The best shape of cluster for the t–J–V model on the hyperkagome lattice at n = 2/3

Spin-½ electrons move on an infinite three-dimensional lattice with sites A, B, C, D, E and F in each cell, and the operators c are projected so that no site is doubly occupied. Each cell's bonds, with the far end's cell offset in brackets, are A–B, A–C, A–D, B–C, B–E, C–F, D–B(1,0,0), D–E(1,0,0), E–C(0,1,0), E–F(0,1,0), F–A(0,0,1), F–D(0,0,1). Each site has four bonds.

  H = Σ_bonds [−t T_ij + V n_i n_j + J(S_i·S_j − (1/4) n_i n_j)],

with T_ij = Σ_σ (c†_iσ c_jσ + h.c.), n_i = n_i↑ + n_i↓ and S_i the spin at i. Here t = −1, V = 0.5 and J = 2. There are n = 2/3 electrons per site, or 4 per cell, and e is the ground-state energy per site.

Which of these clusters of five sites gives the highest lower bound on e? Sites are named by position, so B100 is site B of cell (1,0,0).
  (a) A000 B000 D000 E000 E100
  (b) A000 B000 C000 D000 E100
  (c) A000 D000 B100 E100 C110
  (d) D000 A100 B100 C100 E100

Bounds are rounded outwards (lower ones down, upper ones up). Gaps come from the printed numbers.

Averaging a ground state over the lattice's symmetries keeps its energy and gives equivalent terms equal means. All sites are equivalent. So if a cluster operator h has the same total coefficient, for each type of term, as one cell of H − μ Σ n_i, then 6e − 4μ = ⟨h⟩, which is at least the lowest level λ of h over all sectors of particle number and Sᶻ. Each bound has its own best μ, and a cluster's means refer to a mixture of the lowest states of h with the right density. A cell has twelve bonds, so with the sites numbered as listed, equal weights are:
cluster | bonds | shape | weight of a bond | of a site
(a) | 12 13 24 35 | path | 3 | 6/5
(b) | 12 13 14 23 45 | triangle, two dangling sites | 12/5 | 6/5
(c) | 12 23 24 34 45 | triangle, two dangling sites | 12/5 | 6/5
(d) | 13 15 23 24 34 35 | two triangles | 2 | 6/5

Upper bounds come from trial states. Uncorrelated sites, filled at random, have energy 0. A Fermi sea with one fixed spin direction on each site in a doubled cell (hardly any net spin, densities that differ by up to 0.59 on equivalent sites) gives e ≤ −0.7172. Separate rods holding 19/24 of the bonds, in matrix-product states of bond dimension 120, give e ≤ −0.9903. A gap is the distance from a lower bound to −0.9903, relative to the energy 0.9903 gained over the uncorrelated sites.

Each bound is at its best μ. N lists the particle numbers in one optimal mixture, with uncertified probabilities.
cluster | equal weights | optimized weights | gap | N | seconds
(a) | −1.9991 | −1.9528 | 97% | 3 (0.67), 4 (0.33) | <0.1
(b) | −1.6483 | −1.4945 | 51% | 2 (0.10), 3 (0.46), 4 (0.44) | <0.1
(c) | −1.6186 | −1.4612 | 48% | 2 (0.06), 3 (0.55), 4 (0.39) | <0.1
(d) | −1.4548 | −1.3371 | 35% | 3 (0.67), 4 (0.33) | <0.1

Cluster (d) is best either way. Here a cluster with more bonds always gives the better optimized bound. Reweighting helps (c) most, by 0.1574.

The weights of (a), at μ = −0.92, round to
  h = 8.04(T_12 + T_13)/2 + 3.96(T_24 + T_35)/2 + 15.93(S_1·S_2 + S_1·S_3)/2 + 8.07(S_2·S_4 + S_3·S_5)/2 + 1.74 n_1 + 2.78(n_2 + n_3)/2 + (n_4 + n_5)/2.
With 0, 1, 2, … electrons the lowest levels are about 0.00, −4.54, −7.65, −8.036, −8.039, −5.69. The proved minimum gives e ≥ [−8.0386 − 0.92 × 4]/6 = −1.9531. A separate certificate, not shown, has less rounded coefficients, and its own minimum over all particle numbers gives −1.9528.

The weights of (c), at μ = −0.53, round to
  h = 2.81(T_12 + T_45)/2 + 5.53(T_23 + T_34)/2 + 3.66 T_24 + 5.58(S_1·S_2 + S_4·S_5)/2 + 9.94(S_2·S_3 + S_3·S_4)/2 + 8.48 S_2·S_4 + 0.74(n_1 + n_5)/2 + 2.65(n_2 + n_4)/2 − 0.21 n_3.
The levels are about 0.00, −2.93, −6.642, −6.646, −6.649, −4.40. The proved minimum gives e ≥ [−6.6487 − 0.53 × 4]/6 ≥ −1.4615. A separate certificate with less rounded coefficients gives −1.4612.

For (d), at μ = −0.51, h is the sum over rows of the coefficient times the average of the operators.
operators | equal share | mean at equal shares (uncertified) | optimized coefficient, rounded
T_ij, total 12:
  T_13, T_23, T_34, T_35 | 2/3 | −0.24 | 9.6
  T_15, T_24 | 1/3 | −0.58 | 2.4
S_i·S_j, total 24:
  S_1·S_3, S_2·S_3, S_3·S_4, S_3·S_5 | 2/3 | −0.18 | 21.32
  S_1·S_5, S_2·S_4 | 1/3 | −0.20 | 2.68
n_i, total 3.06:
  n_1, n_2, n_4, n_5 | 4/5 | 0.65 | 0.54
  n_3 | 1/5 | 0.75 | 2.52
The levels are about 0.00, −2.91, −5.44, −5.983, −5.985, −4.27. The proved minimum gives e ≥ [−5.9847 − 0.51 × 4]/6 ≥ −1.3375. A separate certificate with less rounded coefficients gives −1.3371. Equal weights let ⟨T_13⟩ exceed ⟨T_15⟩ by 0.34, and the optimum brings both to about −0.35.

The gap 0.3468 of (d) splits among the terms of H by the difference of their uncertified means:
term | coefficient per site | mean in the bound | in the best trial state | part of the gap
T_ij | 2 | −0.3528 | −0.2548 | 0.196
S_i·S_j | 4 | −0.1579 | −0.1202 | 0.151

Two shapes can share H, each adding its own λ. Pairing (d) with (a), (b) or (c) gains nothing at this precision.

Result: −1.3371 ≤ e ≤ −0.9903, a gap of 35%. The lower bound comes from the separate certificate for cluster (d). The best mean-field energy found, −0.7172, is too high by 0.2731 to 0.6199.

With J and V tripled, the optimized bounds become (a) −3.8521, (b) −3.0811, (c) −3.0113 and (d) −2.6481, so the lead is unchanged.